10 repelling beads joined by 15 springs

Classical beads a to j move in three dimensions. Each of the springs ab, af, bc, bi, cd, cg, cj, de, ef, ei, fg, fj, gh, hi, ij has the energy r²/2, and each of the 45 pairs of beads adds 1/r, r being their distance. Springs can cross. Enclose the lowest energy E₀.

Bounds are rounded outwards (lower ones down, upper ones up), the best c down, and energies in other dimensions up. Unless stated otherwise, gaps come from the printed bounds.

For any w > 0, 1/r ≥ m(w) − wr²/2 with m = (3/2)w^(1/3), and equality at w = 1/r³. Giving each pair a weight w leaves Σ m(w) plus a quadratic form in the positions, with the matrix Ω = L − L(w), where L is the springs' graph Laplacian and L(w) that of the weights. So Ω ⪰ 0 proves E₀ ≥ Σ m(w).

Equal weights. The degrees are 2, 3, 4, 2, 3, 4, 3, 2, 4, 3, and det(λ − L) = λ(λ³ − 9λ² + 23λ − 17)²(λ³ − 12λ² + 44λ − 50). Its lowest nonzero root, 1.3249, must cover the eigenvalue 10w of L(w), so w = 0.1324 (rounded down) and E₀ ≥ 34.40.

Paths. There are 15, 27, 3 pairs at graph distances D = 1, 2, 3. Try w = c/D³. By Cauchy–Schwarz a pair's r² is at most D times the sum of r² along a shortest path, so it loads each spring there by c/D², shared equally among such paths. The loads, divided by c, are
af cd hi: 1 + 4/4 + 1/9 = 2.1111
bc bi cg ef ei fg: 1 + 4/4 + (1/2)/9 = 2.0556
ab de gh: 1 + 3/4 + 1/9 = 1.8611
cj fj ij: 1 + 3/4 = 1.75
Loads up to 1 keep Ω ⪰ 0, so c ≈ 0.4737. The unrounded c gives m ≈ 1.1693, 0.5846, 0.3898 and E₀ ≥ 34.49. Testing Ω directly allows c = 0.5999, for 37.31.

Free weights. E is convex in the Gram matrix of the beads, so its minimum in 9 dimensions is easy to find, and its unrounded distances give the best w, here rounded down.
pairs | D | r | w | m | r in 3D
ab de gh | 1 | 1.263 | 0.496 | 1.1874 | 1.11–1.34
af cd hi | 1 | 1.368 | 0.39 | 1.0959 | 1.31–1.44
bc bi cg ef ei fg | 1 | 1.384 | 0.377 | 1.0836 | 1.09–1.69
cj fj ij | 1 | 1.241 | 0.523 | 1.2085 | 1.09–1.28
ac ai ch df di fh | 2 | 2.117 | 0.105 | 0.7077 | 1.72–2.43
ae ag bd bh dg eh | 2 | 2.284 | 0.0839 | 0.6567 | 2.11–2.82
aj dj hj | 2 | 2.036 | 0.118 | 0.7357 | 1.59–2.59
be bg eg | 2 | 1.960 | 0.132 | 0.7637 | 1.36–2.41
bf ce gi | 2 | 1.613 | 0.238 | 0.9296 | 1.12–1.86
bj ej gj | 2 | 1.616 | 0.236 | 0.9270 | 1.30–1.91
cf ci fi | 2 | 1.532 | 0.278 | 0.9790 | 1.16–1.82
ad ah dh | 3 | 2.860 | 0.0427 | 0.5243 | 2.74–3.37
Ω has the diagonal 0.533, 0.844, 1.329, 0.533, 0.844, 1.329, 0.844, 0.533, 1.329, 0.369, and exact elimination finds only the positive pivots 0.533, 0.367, 0.562, 0.141, 0.01, 0.01, 0.01, 0.007, 0.005. So E₀ ≥ 39.74. Weights of 14 digits (<0.01 s) give 39.76, and with the best of 150 descents in 3D,
39.76 ≤ E₀ ≤ 40.77.

Relative to the upper bound, the gap is 16% with equal weights, 15% with paths, 8.5% with the best c and 2.5% with free weights. The relaxed optimum spans 5 dimensions (numerically), with Σx² = 5.35, 5.35, 1.83, 1.83, 1.22 along its principal axes. The trial has Σx² = 8.06, 5.69, 2.84. Of the gap, from unrounded values, 5.8% is the quadratic form Ω, and the tangents lose 94.2%, led by the rows of bc (17.4%), bf (15.0%) and be (13.9%). The best energies found in 1D (54.32) and in 2D (42.17) obey the same bound.